Free energy of a spin-1/2 Heisenberg cluster on a 3×3 cylinder

Quantum spins a, b, c, d, e, f, g, h, i of size 1/2 have H = ΣJ S·S′ = a·b + b·c + d·e + e·f + g·h + h·i − (a·d + a·g + b·e + b·h + c·f + c·i + d·g + e·h + f·i). With ħ and Boltzmann's constant 1, bound F = −T ln Z at T = 1/2.

Bounds are rounded outwards (lower ones down, upper ones up), and the gaps between them come from the printed numbers.

There are 2⁹ = 512 states. With X = S(S + 1) = 3/4, the means mₙ of Hⁿ over them are m₁ = 0, m₂ = ΣJ²XX′/3 = (6×(3/4)² + 9×(3/4)²)/3 = 45/16 and, with three triangles, adg, beh and cfi, m₃ = (2/3)ΣΠ(JX) − ΣJ³XX′/6 = (2/3)(−3×27/64) − (−27/16)/6 = −9/16. Exact integer traces give the next ones as 5337/256, −2025/128, 930933/4096, −1496691/4096.

Adding angular momenta, b·(a + c) ≥ −1, −d·(a + g) ≥ −1/2, −a·g ≥ −1/4, −e·(b + h) ≥ −1/2, −b·h ≥ −1/4, −f·(c + i) ≥ −1/2, −c·i ≥ −1/4, e·(d + f) ≥ −1 and h·(g + i) ≥ −1, so H ≥ −21/4. Likewise b·(a + c) ≤ 1/2, −(a·d + a·g + d·g) ≤ 3/4, −(b·e + b·h + e·h) ≤ 3/4, −(c·f + c·i + f·i) ≤ 3/4, e·(d + f) ≤ 1/2 and h·(g + i) ≤ 1/2, so H ≤ 15/4.

Z/512 is the mean over the spectrum of φ(x) = exp(−2x), whose derivatives alternate in sign. A Gauss, Radau or Lobatto rule replaces the spectrum by a few weighted nodes with the same first K moments. It fixes none, one or both of those two ends as nodes, and the others are the roots of an orthogonal polynomial. By Hermite's remainder it overestimates Z if it has a node at −21/4, and otherwise underestimates it.
K = 2: Radau gives (5/54) φ(−21/4) + (49/54) φ(15/28) ≈ 3363 + 0.3, so F ≥ −7.180.
   Radau gives (5/6) φ(−3/4) + (1/6) φ(15/4) ≈ 3.735 + 9×10⁻⁵, so F ≤ −3.778.
K = 3: Lobatto gives (20/453) φ(−21/4) + 0.8452 φ(−13/60) + (79/714) φ(15/4) ≈ 1603 + 1 + 6×10⁻⁵, so F ≥ −6.810.
   Gauss, from the roots of 80x² + 16x − 225, gives 0.47024 φ((−2 − √1129)/20) + 0.5298 φ((−2 + √1129)/20) ≈ 16.54 + 0.02, so F ≤ −4.522.
K = 4: Radau, from the roots of 1264x² − 1024x − 2871, gives (57/3112) φ(−21/4) + 0.58743 φ(−1.156) + 0.39425 φ(1.966) ≈ 665.2 + 5.9 + 0.008, so F ≥ −6.374.
   Radau, from the roots of 160x² + 260x − 279, gives 0.294361 φ(−2.36295) + 0.6476 φ(0.7380) + (57/982) φ(15/4) ≈ 33.21 + 0.15 + 3×10⁻⁵, so F ≤ −4.872.
K = 5: Lobatto, from the roots of 7376x² + 4024x − 14587, gives 0.010558 φ(−21/4) + 0.4192 φ(−1.705) + 0.5281 φ(1.160) + 0.04211 φ(15/4) ≈ 383.4 + 12.7 + 0.1 + 2×10⁻⁵, so F ≥ −6.111.
   Gauss, from the roots of 3648x³ + 2864x² − 26468x − 6003, gives 0.14873 φ(−3.0123) + 0.6127 φ(−0.2230) + 0.2386 φ(2.450) ≈ 61.50 + 0.96 + 0.002, so F ≤ −5.186.
K = 6: Radau, from the roots of x³ − 0.59150x² − 6.1403x + 1.4812, gives 0.005852 φ(−21/4) + 0.2493 φ(−2.324) + 0.5674 φ(0.2380) + 0.1774 φ(2.678) ≈ 212.5 + 26.0 + 0.4 + 0.0008, so F ≥ −5.858.
   Radau, from the roots of x³ + 2.5139x² − 4.4461x − 4.6602, gives 0.088923 φ(−3.4161) + 0.5210 φ(−0.8010) + 0.3624 φ(1.703) + 0.02768 φ(15/4) ≈ 82.45 + 2.59 + 0.01 + 2×10⁻⁵, so F ≤ −5.340.

Twenty traces took 0.09 s. Gaps are relative to −T ln 512 − F, which is 2.43 at the last row's midpoint, and some odd K are skipped.
K | F ≥ | F ≤ | gap
6 | −5.858 | −5.340 | 21%
7 | −5.728 | −5.460 | 11%
8 | −5.622 | −5.505 | 4.8%
9 | −5.581 | −5.531 | 2.1%
10 | −5.556 | −5.539 | 0.70%
12 | −5.5457 | −5.5441 | 0.066%
14 | −5.54465 | −5.54454 | 0.0045%
16 | −5.5445710 | −5.5445668 | 0.00017%
17 | −5.54456868 | −5.54456778 | 3.7×10⁻⁵%
For the lower bound at K = 6, the bond-by-bond floor −27/4 gives −6.475, and the floor −4.60 from a certified diagonalization gives −5.660.

The susceptibility has χT = tr M²e^(−H/T)/Z, with M = ΣSᶻ. The same rules bound that trace, on the spectrum weighted by M², and it is divided by the opposite bound on Z. The mean of M² over all states is ΣX/3 = 9/4, that of M²H is (2/9)ΣJXX′ = −3/8, and higher powers of H give 297/64, −345/128, 29433/1024, −74463/2048. With K = 12:
T | F ≥ | F ≤ | χT ≥ | χT ≤
2 | −13.189 | −13.188 | 2.217 | 2.218
1 | −7.627 | −7.626 | 1.890 | 1.891
1/2 | −5.546 | −5.544 | 1.406 | 1.416
1/4 | −5.02 | −4.94 | 0.93 | 1.69
1/8 | −5.07 | −4.72 | 0.07 | no useful bound